Proving Temple's hypothesis for ¹Ag, ³Bu and ¹Bu in He₂H₂⁴⁺ (R × 5R/4 rectangle, R = 1.5 bohr)

Two electrons move in the continuum around fixed nuclei: He(1), H(1), He(2) and H(2) go round a rectangle, whose side He(1)–H(1) is R and whose side H(1)–He(2) is 5R/4, where R = 1.5. In atomic units Ĥ = h₁ + h₂ + 1/r₁₂, with h = −∇²/2 − 2/r_He(1) − 1/r_H(1) − 2/r_He(2) − 1/r_H(2). Energies omit the nuclear repulsion, 2·2/1.5 + 2·2/1.875 + 1/2.401 + 4/2.401 ≈ 6.882. The point group is C2h, with He(1) at (1.20, 0, 0), H(1) at (0.26, 1.17, 0), He(2) at (−1.20, 0, 0) and H(2) at (−0.26, −1.17, 0). In each of the sectors ¹Ag (totally symmetric), ³Bu (transforming like x) and ¹Bu, the levels are E₀ ≤ E₁ ≤ …, with each multiplet counted once. How much repulsion must a bound on E₁ keep for Temple's inequality to bound E₀?

Bounds are rounded outwards (lower ones and ρ down, upper ones up). Gaps and widths come from the printed numbers, and the gaps are rounded up.

For a normalized ψ of K symmetrized correlated Gaussians, λ = ⟨Ĥ⟩ is an upper bound and r = (Ĥ − λ)ψ is the residual. If λ < ρ ≤ E₁, then (Ĥ − E₀)(Ĥ − ρ) ≥ 0, which gives Temple's E₀ ≥ λ − ‖r‖²/(ρ − λ). Even with half its kinetic energy, h is certified to stay above −6.9. So with T the electrons' kinetic energy and any s > 0, Ĥ + c ≥ (T + s)/2 for c = 13.8 + s/2. Dividing the product by Ĥ + c discounts the residual's short wavelengths, and gives the weighted bound E₀ ≥ λ − μ(ρ + c)/(ρ − λ) for a certified μ ≥ 2⟨r|(T + s)⁻¹|r⟩. Both norms are rounded up far enough to cover the rounding of λ.

The states of h below −0.92 are counted by the eigenvalues above 1 of its Birman–Schwinger kernel. Expanding that in 2024 Sturmians, with a bound on the rest, shows that eigenvalue number 28 is at most 0.974, so there are only 27: 9×ag + 9×bu + 5×au + 4×bg. Gaussian orbitals |i⟩ approximate those, and 3×bu + 3×ag + 2×bg more, marked °, allow for correlation. Bounds on their residuals prove h ≥ Σ eᵢ|i⟩⟨i| − 0.92(1 − P), where P projects on all 35. These are the main ones used below, with their radius about the centre of charge, their mean inverse distance from each kind of centre (which shows where they sit) and their e:

orbital | √⟨r²⟩ | ⟨1/r_He(1)⟩ | ⟨1/r_H(1)⟩ | e
1ag | 1.26 | 1.11 | 0.71 | −4.280
1bu | 1.41 | 1.28 | 0.61 | −3.924
2bu | 1.57 | 0.61 | 0.93 | −2.859
2ag | 1.58 | 0.87 | 0.80 | −2.614
3ag | 2.2 | 0.55 | 0.58 | −2.002
4ag | 2.3 | 0.54 | 0.50 | −1.890
3bu | 2.9 | 0.51 | 0.39 | −1.674
4bu | 3.1 | 0.38 | 0.46 | −1.449
12bu° | 3.1 | 0.93 | 0.47 | −0.272

Without repulsion a configuration has its bare energy, the sum of its e. A state with an electron outside P is only known to lie above −4.280 − 0.92 = −5.200, a ceiling on every bound from these orbitals. Bazley's projection restores part of the repulsion: by Cauchy–Schwarz, 1/r₁₂ is at least the operator that is (Q r₁₂ Q)⁻¹ on a set Q of configurations and 0 elsewhere, so that replacement lowers every level. A bound is set either by an eigenvalue of the matrix inside Q or by something left outside. Q starts from the lowest two configurations. Each later step adds the lowest one outside if that holds the bound down, and otherwise the one that gains most at that step. The first few give a certificate: with their bare energies D on a diagonal and a rounded matrix M ≥ Q r₁₂ Q, completing squares in D + M⁻¹ − x leaves as many negative ones as there are eigenvalues below x. That is done with the exact M⁻¹ and shown rounded, without terms under 0.0005, and rounding M and x can leave it a little below the table's row for the same configurations. The conclusions use each table's last row, and not these short certificates. Each table also shows how far below λ the two bounds on E₀ fall with that ρ, rounded up.

¹Ag has 12·13/2 (ag⊗ag) + 12·13/2 (bu⊗bu) + 5·6/2 (au⊗au) + 6·7/2 (bg⊗bg) = 192 configurations. With K = 256 (100 s), λ = −7.8774208, ‖r‖² = 0.0935, s = 2, c = 14.8 and μ = 5.85×10⁻⁶.

added to Q | its bare energy | ρ set by | ρ | ρ − λ | Temple gap | weighted gap
nothing |  | (1bu)² | −7.848 | 0.0294208 | 3.18 | 0.0013824
(1ag)² | −4.280 − 4.280 = −8.560 | (1bu)² | −7.848 | 0.0294208 | 3.18 | 0.0013824
(1bu)² | −3.924 − 3.924 = −7.848 | Q's matrix | −7.127 | 0.7504208 | 0.125 | 0.0000599
1ag 2ag | −4.280 − 2.614 = −6.894 | Q's matrix | −7.113 | 0.7644208 | 0.123 | 0.0000589
1bu 3bu | −3.924 − 1.674 = −5.598 | Q's matrix | −7.100 | 0.7774208 | 0.121 | 0.0000580
(2ag)² | −2.614 − 2.614 = −5.228 | Q's matrix | −7.089 | 0.7884208 | 0.119 | 0.0000573
1bu 12bu° | −3.924 − 0.272 = −4.196 | Q's matrix | −7.084 | 0.7934208 | 0.118 | 0.0000569
all 192 |  | Q's matrix | −7.031 | 0.8464208 | 0.111 | 0.0000537

Dropping the repulsion already gives ρ > λ. For the first three, with x = −7.114:

rows of M | rows of M⁻¹, to four decimals | diagonal of D + M⁻¹ − x
1.616  −0.580  0.089 | 0.7037  0.2411  0.0301 | −0.7423
−0.580  1.753  −0.484 | 0.2411  0.6989  0.1762 | −0.0351
0.089  −0.484  1.798 | 0.0301  0.1762  0.6021 | 0.8221

The quadratic form is about 0.822(v₃ + 0.037v₁ + 0.214v₂)² − 0.743(v₁ − 0.316v₂)² + 0.0012v₂². Outside Q nothing is below 1bu 2bu at −6.783, so E₁ ≥ −7.114, against the table's −7.113.

³Bu has 12·12 (ag⊗bu) + 5·6 (au⊗bg) = 174 configurations. With K = 256 (100 s), λ = −7.7298323, ‖r‖² = 0.0706, s = 2, c = 14.8 and μ = 2.43×10⁻⁶.

added to Q | its bare energy | ρ set by | ρ | ρ − λ | Temple gap | weighted gap
nothing |  | 1ag 2bu | −7.139 | 0.5908323 | 0.120 | 0.0000316
1ag 1bu | −4.280 − 3.924 = −8.204 | 1ag 2bu | −7.139 | 0.5908323 | 0.120 | 0.0000316
1ag 2bu | −4.280 − 2.859 = −7.139 | Q's matrix | −6.649 | 1.0808323 | 0.0654 | 0.0000184
2bu 3ag | −2.859 − 2.002 = −4.861 | Q's matrix | −6.642 | 1.0878323 | 0.0649 | 0.0000183
1ag 4bu | −4.280 − 1.449 = −5.729 | Q's matrix | −6.637 | 1.0928323 | 0.0647 | 0.0000182
1bu 4ag | −3.924 − 1.890 = −5.814 | Q's matrix | −6.634 | 1.0958323 | 0.0645 | 0.0000182
2bu 4ag | −2.859 − 1.890 = −4.749 | Q's matrix | −6.631 | 1.0988323 | 0.0643 | 0.0000181
all 174 |  | Q's matrix | −6.616 | 1.1138323 | 0.0634 | 0.0000179

Dropping the repulsion already gives ρ > λ. For the first three, with x = −6.645:

rows of M | rows of M⁻¹, to four decimals | diagonal of D + M⁻¹ − x
2.29  −0.01  −0.06 | 0.4370  0.0037  0.0101 | −1.1220
−0.01  2.05  −0.31 | 0.0037  0.4964  0.0569 | 0.0024
−0.06  −0.31  2.71 | 0.0101  0.0569  0.3757 | 2.1597

The quadratic form is about 2.160(v₃ + 0.005v₁ + 0.026v₂)² − 1.122(v₁ − 0.003v₂)² + 0.0009v₂². Outside Q nothing is below 1bu 2ag at −6.538, so E₁ ≥ −6.645, against the table's −6.642.

¹Bu has 12·12 (ag⊗bu) + 5·6 (au⊗bg) = 174 configurations. With K = 256 (100 s), λ = −7.1261682, ‖r‖² = 0.0778, s = 2, c = 14.8 and μ = 6.89×10⁻⁶.

added to Q | its bare energy | ρ set by | ρ | ρ − λ | Temple gap | weighted gap
nothing |  | 1ag 2bu | −7.139 | −0.0128318 | no bound | no bound
1ag 1bu | −4.280 − 3.924 = −8.204 | 1ag 2bu | −7.139 | −0.0128318 | no bound | no bound
1ag 2bu | −4.280 − 2.859 = −7.139 | Q's matrix | −6.559 | 0.5671682 | 0.138 | 0.0001002
2bu 2ag | −2.859 − 2.614 = −5.473 | Q's matrix | −6.547 | 0.5791682 | 0.135 | 0.0000982
1ag 4bu | −4.280 − 1.449 = −5.729 | 1bu 2ag | −6.538 | 0.5881682 | 0.133 | 0.0000968
1bu 2ag | −3.924 − 2.614 = −6.538 | Q's matrix | −6.537 | 0.5891682 | 0.133 | 0.0000967
1bu 4ag | −3.924 − 1.890 = −5.814 | Q's matrix | −6.532 | 0.5941682 | 0.131 | 0.0000959
all 174 |  | Q's matrix | −6.510 | 0.6161682 | 0.127 | 0.0000927

In this order it takes two configurations to lift ρ above λ. For the first three, with x = −6.548:

rows of M | rows of M⁻¹, to four decimals | diagonal of D + M⁻¹ − x
1.117  −0.017  0.058 | 0.8968  0.0036  −0.0290 | −0.7592
−0.017  1.726  −0.313 | 0.0036  0.5988  0.1067 | 0.0078
0.058  −0.313  1.755 | −0.0290  0.1067  0.5898 | 1.6648

The quadratic form is about 1.665(v₃ − 0.017v₁ + 0.064v₂)² − 0.760(v₁ − 0.007v₂)² + 0.0010v₂². Outside Q nothing is below 1bu 2ag at −6.538, so E₁ ≥ −6.548, against the table's −6.547.

Below, E₀ is enclosed by λ and the smallest gap. Separate Ritz calculations bound E₁ from above. The width of E₀'s enclosure is given relative to the ionization energy (the ion's ground energy, from a separate trial function, less this level's upper bound: −4.279 + 7.877 = 3.598 for ¹Ag, −4.279 + 7.729 = 3.450 for ³Bu, −4.279 + 7.126 = 2.847 for ¹Bu).

sector | leading configurations of E₀ → E₁ (uncertified) | E₀ | width | E₁ | E₁ − E₀
¹Ag | (1ag)² (86%) → (1bu)² (77%) | [−7.8774745, −7.8774208] | 0.0015% | [−7.031, −6.970] | [0.846, 0.908]
³Bu | 1ag 1bu (over 99%) → 1ag 2bu (98%) | [−7.7298502, −7.7298323] | 0.00052% | [−6.616, −6.598] | [1.113, 1.132]
¹Bu | 1ag 1bu (94%) → 1ag 2bu (95%) | [−7.1262609, −7.1261682] | 0.0033% | [−6.51, −6.466] | [0.616, 0.661]

The second Ritz value of ψ's Gaussians, −6.593 in ³Bu and −6.458 in ¹Bu, is above E₁ and would be a false ρ. The lowest triplet is ³Bu, as the same methods give ³Ag ≥ −6.341, ³Au ≥ −6.148 and ³Bg ≥ −5.807.